Consistent marginals for the spin-1 Kitaev–Heisenberg bond-alternating chain with single-ion anisotropy and a field along z

Each cell n ∈ ℤ has spins aₙ and bₙ of length 1 (ħ = 1), and

H = Σₙ [aₙ·bₙ − 0.5 [aˣₙbˣₙ + bᶻₙaᶻₙ₊₁ + (aᶻₙ)² + (bᶻₙ)² + aᶻₙ + bᶻₙ] + 0.75 bₙ·aₙ₊₁].

Bound the ground-state energy per cell, e, by requiring a cluster's density matrix to look translation invariant.

Gaps and percentages come from the printed, rounded numbers, unless stated otherwise.

On the consecutive sites a₁, b₁, a₂, sharing each term equally among its copies gives

K = a₁·b₁ − (1/2) [aˣ₁bˣ₁ + bᶻ₁aᶻ₂ + (bᶻ₁)² + bᶻ₁] + (3/4) b₁·a₂ − (1/4) [(aᶻ₁)² + (aᶻ₂)² + aᶻ₁ + aᶻ₂],

whose translates add up to H. The sectors of K begin at −3.0470 for even parity of the number of steps down from all spins up and −2.850 for odd. So e ≥ −3.0470 (bounds are verified and rounded outwards). Averaged over translations, the true state has the same reduced density matrix (marginal) on a₁ and a₂, and minimizing ⟨K⟩ under that condition raises the bound to −3.0122. To see what matters, each row below requires one more operator to have the same mean on all its copies in the cluster. Each was picked for its gain and simplicity, from up to 13 tried at that step. Any last rows that gained almost nothing are left out.

operator | copies' means in the previous optimal density matrix | e ≥ | part of the full gain so far | lost if only this row is dropped (from unrounded values)
aᶻₙ | 0.41, 0.73 | −3.0174 | 85% | 83%
(aᶻₙ)² | 0.786, 0.755 | −3.0145 | 93% | 15%
(aˣₙ)² | 0.501, 0.458 | −3.0122 | 100% | 7%

The multipliers of these conditions add terms that cancel between translates. Rounded, they give the certificate

K′ = a₁·b₁ − 0.5 aˣ₁bˣ₁ + 0.75 b₁·a₂ − 0.5 bᶻ₁aᶻ₂ + 0.1 (aᶻ₁)² − 0.6 (aᶻ₂)² − 0.5 (bᶻ₁)² − 0.5 aᶻ₁ − 0.5 bᶻ₁ + 0.1 (aˣ₁)² − 0.1 (aˣ₂)².

The sectors of K′ begin at −3.0139 for even parity and −2.873 for odd. So e ≥ −3.0139. The last row's −3.0122 uses the multipliers before rounding, in a separate certificate.

On a₁…b₂, equal shares give −2.9124, and equal marginals on a₁b₁ and a₂b₂ give −2.8746.

operator | copies' means in the previous optimal density matrix | e ≥ | part of the full gain so far | lost if only this row is dropped (from unrounded values)
(aᶻₙ)²(bˣₙ)² | 0.42, 0.26 | −2.8958 | 44% | 12%
(aˣₙ)²(bᶻₙ)² | 0.28, 0.43 | −2.8803 | 85% | 11%
aᶻₙ | 0.19, −0.01 | −2.8782 | 90% | under 0.1%
(bᶻₙ)² | 0.743, 0.762 | −2.8776 | 92% | 5%
(aᶻₙ)² | 0.762, 0.735 | −2.8762 | 96% | 5%
aᶻₙ(bᶻₙ)² | −0.030, −0.059 | −2.8756 | 97% | 2%

Rounded, the multipliers of these conditions give

K″ = 0.5 a₁·b₁ + 0.5 a₂·b₂ − 0.25 aˣ₁bˣ₁ − 0.25 aˣ₂bˣ₂ + 0.75 b₁·a₂ − 0.5 bᶻ₁aᶻ₂ − 0.15 (aᶻ₁)² − 0.35 (aᶻ₂)² − 0.35 (bᶻ₁)² − 0.15 (bᶻ₂)² − 0.25 aᶻ₁ − 0.25 aᶻ₂ − 0.25 bᶻ₁ − 0.25 bᶻ₂ + 0.15 (aᶻ₁)²(bˣ₁)² − 0.15 (aᶻ₂)²(bˣ₂)² − 0.15 (aˣ₁)²(bᶻ₁)² + 0.15 (aˣ₂)²(bᶻ₂)² + 0.05 aᶻ₁(bᶻ₁)² − 0.05 aᶻ₂(bᶻ₂)².

The sectors of K″ begin at −2.87625 for even parity and −2.863 for odd. So e ≥ −2.8763. The last row's −2.8756 uses the multipliers before rounding, and the full −2.8746 uses all the conditions, in separate certificates.

Matrix-product states of bond dimension χ give e ≤ −2.671 (χ = 2), −2.741 (χ = 4), −2.770 (χ = 8) and −2.775 (χ = 16 to 32). The best product state found has −2.383, so the correlation energy is about 0.392. The table's three lower bounds impose no condition, equal means for the terms of H, and equal marginals. The gap from the third to −2.775 is given relative to the correlation energy.

best cluster tried of each length | states | no condition | terms of H | marginals | gap | time
a₁b₁a₂ | 27 | −3.0470 | −3.0145 | −3.0122 | 61% | 0.04 s
a₁…b₂ | 81 | −2.9124 | −2.882 | −2.8746 | 25% | 0.08 s
a₁…a₃ | 243 | −2.940 | −2.844 | −2.812 | 9.4% | 0.5 s

Hence −2.812 ≤ e ≤ −2.775. The lower bound comes from the marginals on a₁…a₃, by a separate certificate that is not printed. On a₁…a₃, operators outside H close 46% of the gap left at −2.844.

uncertified mean (a selection) | optimum on 3 spins | on 5 | trial state
aₙ·bₙ | −1.481 | −1.526 | −1.492
aˣₙbˣₙ | −0.353 | −0.347 | −0.338
bₙ·aₙ₊₁ | −1.475 | −1.183 | −1.087
bᶻₙaᶻₙ₊₁ | −0.548 | −0.409 | −0.295
(aᶻₙ)² | 0.771 | 0.730 | 0.694
(bᶻₙ)² | 0.715 | 0.725 | 0.694
aᶻₙ | 0.589 | 0.107 | 0.092
bᶻₙ | −0.325 | −0.010 | 0.092

The optimum has entropy under 0.01 bits on a₁b₁a₂ but 1.11 on a₁, a drop that no translation-invariant state can have. On a₁…a₃ the drop is 0.69 bits.

With coefficient g on O = aᶻₙ + bᶻₙ, equal marginals within a₁…a₃ and freshly optimized trial states with χ ≤ 16 give:

g | e ≥ | e ≤ | product state | gap | ⟨O⟩ at the optimum | in the trial state
−0.25 | −2.797 | −2.743 | −2.310 | 12% | 0.032 | 0.076
−0.5 | −2.812 | −2.775 | −2.383 | 9.4% | 0.097 | 0.184
−0.75 | −2.866 | −2.838 | −2.505 | 8.4% | 0.327 | 0.329
−1 | −2.969 | −2.942 | −2.676 | 10% | 0.479 | 0.502
−1.5 | −3.304 | −3.292 | −3.166 | 9.5% | 0.906 | 0.916